The anatomy of a DQG certificate for 1H-1,2,4-triazole (C₂H₃N₃) with C2–H2 at 1.6 Å, (10e, 10o)

The model geometry is planar Cs, with these bond lengths in Å: C1–N1 1.35; C1–N3 1.31; C2–N1 1.31; C2–N2 1.35; N2–N3 1.34; C1–H1 1.07; C2–H2 1.07; N2–H3 1.01. Angles: N3–C1–N1 114°, C2–N1–C1 104°, H1–C1–N1 123°, H2–C2–N1 126°, H3–N2–N3 121°. From there C2–H2 is set to 1.6 Å, the pieces moving rigidly. H is the Coulomb Hamiltonian of 10 electrons in the 10 natural orbitals of a ¹A′ CASSCF/6-31G solution, with 13 inner orbitals (12 a′, 1 a″) kept full. This finite model is defined by its integrals in double precision, and its lower bounds say nothing about the continuum.

Orbitals (Cs labels; main atomic weights):
1 (a′): σ(N2–H3); N2 2p 47%, H3 1s 34%
2 (a′): σ(C1–N1); N1 2p 51%, C1 2p 29%
3 (a″): π(C1–N1, C2–N1); N1 2p 51%, C1 2p 32%
4 (a′): σ(C2–H2); H2 1s 45%, C2 2p 37%
5 (a″): π(C2–N1, C1–N3); N3 2p 45%, C2 2p 28%
6 (a″): π*(C–N, N–N); N3 2p 36%, C1 2p 24%, C2 2p 23%
7 (a′): σ*(C2–H2); H2 1s 55%, C2 2p 26%
8 (a″): π*(C1–N1, C2–N1); N1 2p 41%, C2 2p 26%, C1 2p 26%
9 (a′): σ*(C1–N1); N1 2p 32%, C1 2p 31%, C1 2s 20%
10 (a′): σ*(N2–H3); H3 1s 60%, N2 2p 22%

The determinant Φ with occupations |2222200000⟩ lies at −240.5702 hartree. E is H's lowest singlet eigenvalue, in millihartree (mEh) from there, and −E will be called the correlation energy. Which spin and symmetry blocks of the D, Q and G conditions carry the lower bound, and which squares hold its slack?

Energy bounds are rounded outwards (lower ones down, upper ones up). The gaps and percentages that follow come from the printed numbers, except the channels' shares in Φ and Ψ, which are rounded to add up to 100%.

⟨H⟩ is linear in the one- and two-electron density matrices (the moments), so its minimum under conditions that every state obeys is a lower bound, here certified in interval arithmetic. The minimizing moments are called the optimum. With annihilators a, occupations n = a†a and their total N, ⟨B†B⟩ ≥ 0 for any linear combination B of monomials aa (D), a†a† (Q) or a†a (G). The moments are spin-invariant, and obey the sum rules ⟨X(N − 10)⟩ = ⟨XS_z⟩ = 0 for X = 1 or a†a. So the 10 electrons form 15 singlet and 30 triplet pairs, as do the 10 holes. The singlet operators are P(p,q) = (a_p↑a_q↓ + a_q↑a_p↓)/√2, P(p,p) = a_p↑a_p↓ and C(p,q) = (a†_p↑a_q↑ + a†_p↓a_q↓)/√2, and the triplets are represented by R(p,q) = a_p↑a_q↑ and M(p,q) = a†_p↑a_q↓. Each condition thus splits into a singlet and a triplet channel, which are matrices with a row for each operator.

Full CI (9,772 ¹A′ functions) gives a state Ψ with the leading weights |2222200000⟩ 0.868, |2220202000⟩ 0.036, |2222020000⟩ 0.029, |2212110100⟩ 0.017, |2202200200⟩ 0.011, |2112200110⟩ 0.0071 and occupations 1.983, 1.979, 1.941, 1.915, 1.905, 0.092, 0.085, 0.063, 0.021, 0.017. Ψ proves E ≤ −145.8 and is numerically exact, so a lower bound's gap to that is its own slack. DQG gives E ≥ −166.8 in 1.4 s, a gap of 21.0 mEh, or 14% of the correlation energy.

The multipliers found write H − L = Σ w B†B, with L the bound and w ≥ 0 in mEh, up to the sum rules and the spin average. So in Φ the squares add up to −L = 166.8 mEh. These are the largest, with the leading terms of each normalized B (all such details are uncertified).
block | terms of B that annihilate Φ | its other terms | w | ⟨B†B⟩ in Φ | product
G singlet A′ | 0.80 C(2,9) − 0.21 C(3,8) + 0.20 C(7,7) + … | 0.20 C(4,4) − 0.13 C(2,2) − 0.11 C(8,3) + 0.09 C(9,2) − 0.08 C(5,5) + … | 1242 | 0.023 | 28.6
G singlet A′ | 0.84 C(4,7) + 0.19 C(5,6) + 0.18 C(5,8) + … | 0.19 C(7,4) + 0.12 C(4,4) − 0.08 C(5,5) + 0.07 C(6,5) + 0.06 C(8,5) + … | 478 | 0.048 | 22.9
G triplet A′ | 0.94 M(4,7) + … | −0.20 M(7,4) − 0.04 M(8,5) − 0.04 M(6,5) + … | 347 | 0.043 | 14.9
G singlet A′ | 0.50 C(10,10) − 0.34 C(9,9) − 0.30 C(1,10) + … | 0.49 C(1,1) − 0.32 C(2,2) − 0.18 C(3,3) + … | 1702 | 0.0070 | 11.9
That is 47% of the sum.

In Ψ they add up to the gap, and the bound would be exact if every B annihilated Ψ. These are the largest there.
block | terms of B that annihilate Φ | its other terms | w | ⟨B†B⟩ in Ψ | product
G singlet A′ | 0.80 C(2,9) − 0.21 C(3,8) + 0.20 C(7,7) + … | 0.20 C(4,4) − 0.13 C(2,2) − 0.11 C(8,3) + 0.09 C(9,2) − 0.08 C(5,5) + … | 1242 | 0.0011 | 1.37
G singlet A′ | 0.53 C(5,6) + 0.41 C(6,6) − 0.28 C(6,8) + … | 0.40 C(5,5) − 0.20 C(2,2) − 0.17 C(1,1) + 0.10 C(6,5) − 0.08 C(4,4) + … | 533 | 0.0023 | 1.23
G singlet A′ | 0.50 C(10,10) − 0.34 C(9,9) − 0.30 C(1,10) + … | 0.49 C(1,1) − 0.32 C(2,2) − 0.18 C(3,3) + … | 1702 | 0.00068 | 1.16
G singlet A″ | 0.44 C(7,8) + 0.39 C(4,5) − 0.37 C(2,6) + … | −0.04 C(8,4) − 0.03 C(7,5) − 0.03 C(6,2) − 0.03 C(6,4) − 0.01 C(6,1) + … | 86.7 | 0.011 | 0.954
That is 22% of the sum.

Each channel's share of those two sums, over all its squares before rounding, and the bound without it:
channel | rows | in Φ | in Ψ | E ≥ without it | factor on the gap
D singlet | 55 | 10% | 8% | −170.5 | ×1.18
D triplet | 45 | < 1% | 4% | −167.1 | ×1.01
Q singlet | 55 | 7% | 7% | −170.3 | ×1.17
Q triplet | 45 | < 1% | 7% | −167.0 | ×1.01
G singlet | 100 | 59% | 55% | −1155 | ×48.1
G triplet | 100 | 24% | 19% | −183.0 | ×1.77

Without the G singlet, the optimum violates G, for example on orbitals 2 [σ(C1–N1)], 4 [σ(C2–H2)], 7 [σ*(C2–H2)] and 9 [σ*(C1–N1)]. Take B₁ = a†₂↑a₄↑ and B₂ = a†₉↑a₇↑.
rounded mean of | Ψ | optimum
B₁†B₁ = (1−n₂↑)n₄↑ = n₄↑ − n₂↑n₄↑ | 0.010 | 0.029
B₂†B₂ = n₇↑(1−n₉↑) = n₇↑ − n₇↑n₉↑ | 0.042 | 0.025
B₁†B₂ = a†₄↑a₂↑a†₉↑a₇↑ = a†₄↑a†₉↑a₇↑a₂↑ | 0.000 | −0.259
In the last column the cross term's size exceeds the Cauchy–Schwarz limit √(0.029×0.025) = 0.027. For B = B₁ + B₂, ⟨B†B⟩ = 0.029 + 0.025 − 2×0.259 = −0.464, against 0.052 in Ψ.

Without the G triplet, the optimum violates G, for example on orbitals 3 [π(C1–N1, C2–N1)], 5 [π(C2–N1, C1–N3)], 6 [π*(C–N, N–N)] and 8 [π*(C1–N1, C2–N1)]. Take B₁ = a†₆↑a₅↓, B₂ = a†₈↑a₃↓ and B₃ = a†₅↑a₆↓.
rounded mean of | Ψ | optimum
B₁†B₁ = n₅↓(1−n₆↑) = n₅↓ − n₅↓n₆↑ | 0.946 | 0.951
B₂†B₂ = n₃↓(1−n₈↑) = n₃↓ − n₃↓n₈↑ | 0.959 | 0.950
B₃†B₃ = (1−n₅↑)n₆↓ = n₆↓ − n₅↑n₆↓ | 0.039 | 0.043
B₁†B₂ = a†₅↓a₆↑a†₈↑a₃↓ = −a†₅↓a†₈↑a₆↑a₃↓ | −0.022 | −0.003
B₁†B₃ = a†₅↓a₆↑a†₅↑a₆↓ = −a†₅↑a†₅↓a₆↓a₆↑ | 0.172 | 0.202
B₂†B₃ = a†₃↓a₈↑a†₅↑a₆↓ = −a†₃↓a†₅↑a₈↑a₆↓ | −0.076 | −0.123
For B = B₁ − B₂ − 5B₃, the last column gives ⟨B†B⟩ = 0.951 + 0.950 + 25×0.043 + 2×0.003 − 10×0.202 − 10×0.123 = −0.268, against 0.444 in Ψ.

Without the D singlet, the optimum violates D, for example on orbitals 5 [π(C2–N1, C1–N3)], 6 [π*(C–N, N–N)] and 8 [π*(C1–N1, C2–N1)]. Take B₁ = a₅↓a₅↑, B₂ = a₆↓a₆↑ and B₃ = a₈↓a₈↑.
rounded mean of | Ψ | optimum
B₁†B₁ = n₅↑n₅↓ | 0.939 | 0.940
B₂†B₂ = n₆↑n₆↓ | 0.035 | 0.037
B₃†B₃ = n₈↑n₈↓ | 0.017 | 0.026
B₁†B₂ = a†₅↑a†₅↓a₆↓a₆↑ | −0.172 | −0.190
B₁†B₃ = a†₅↑a†₅↓a₈↓a₈↑ | −0.047 | −0.085
B₂†B₃ = a†₆↑a†₆↓a₈↓a₈↑ | 0.010 | −0.002
For B = B₁ + 3B₂ + 2B₃, the last column gives ⟨B†B⟩ = 0.940 + 9×0.037 + 4×0.026 − 6×0.190 − 4×0.085 − 12×0.002 = −0.127, against 0.222 in Ψ.

Without the Q singlet, the optimum violates Q, for example on orbitals 1 [σ(N2–H3)], 5 [π(C2–N1, C1–N3)] and 6 [π*(C–N, N–N)]. Take B₁ = a†₆↑a†₆↓, B₂ = a†₅↑a†₅↓ and B₃ = a†₁↑a†₁↓.
rounded mean of | Ψ | optimum
B₁†B₁ = (1−n₆↑)(1−n₆↓) = 1 − n₆↑ − n₆↓ + n₆↑n₆↓ | 0.943 | 0.945
B₂†B₂ = (1−n₅↑)(1−n₅↓) = 1 − n₅↑ − n₅↓ + n₅↑n₅↓ | 0.034 | 0.032
B₃†B₃ = (1−n₁↑)(1−n₁↓) = 1 − n₁↑ − n₁↓ + n₁↑n₁↓ | 0.008 | 0.009
B₁†B₂ = a₆↓a₆↑a†₅↑a†₅↓ = a†₅↑a†₅↓a₆↓a₆↑ | −0.172 | −0.183
B₁†B₃ = a₆↓a₆↑a†₁↑a†₁↓ = a†₁↑a†₁↓a₆↓a₆↑ | −0.005 | −0.069
B₂†B₃ = a₅↓a₅↑a†₁↑a†₁↓ = a†₁↑a†₁↓a₅↓a₅↑ | 0.001 | 0.001
For B = B₁ + 4B₂ + 3B₃, the last column gives ⟨B†B⟩ = 0.945 + 16×0.032 + 9×0.009 − 8×0.183 − 6×0.069 + 24×0.001 = −0.316, against 0.177 in Ψ.

Dropping a single symmetry block of G gives these lower bounds, and factors on the gap.
symmetry | rows | singlet | triplet
A′ | 52 | −1126 (×46.7) | −182.8 (×1.76)
A″ | 48 | −171.0 (×1.20) | −167.3 (×1.02)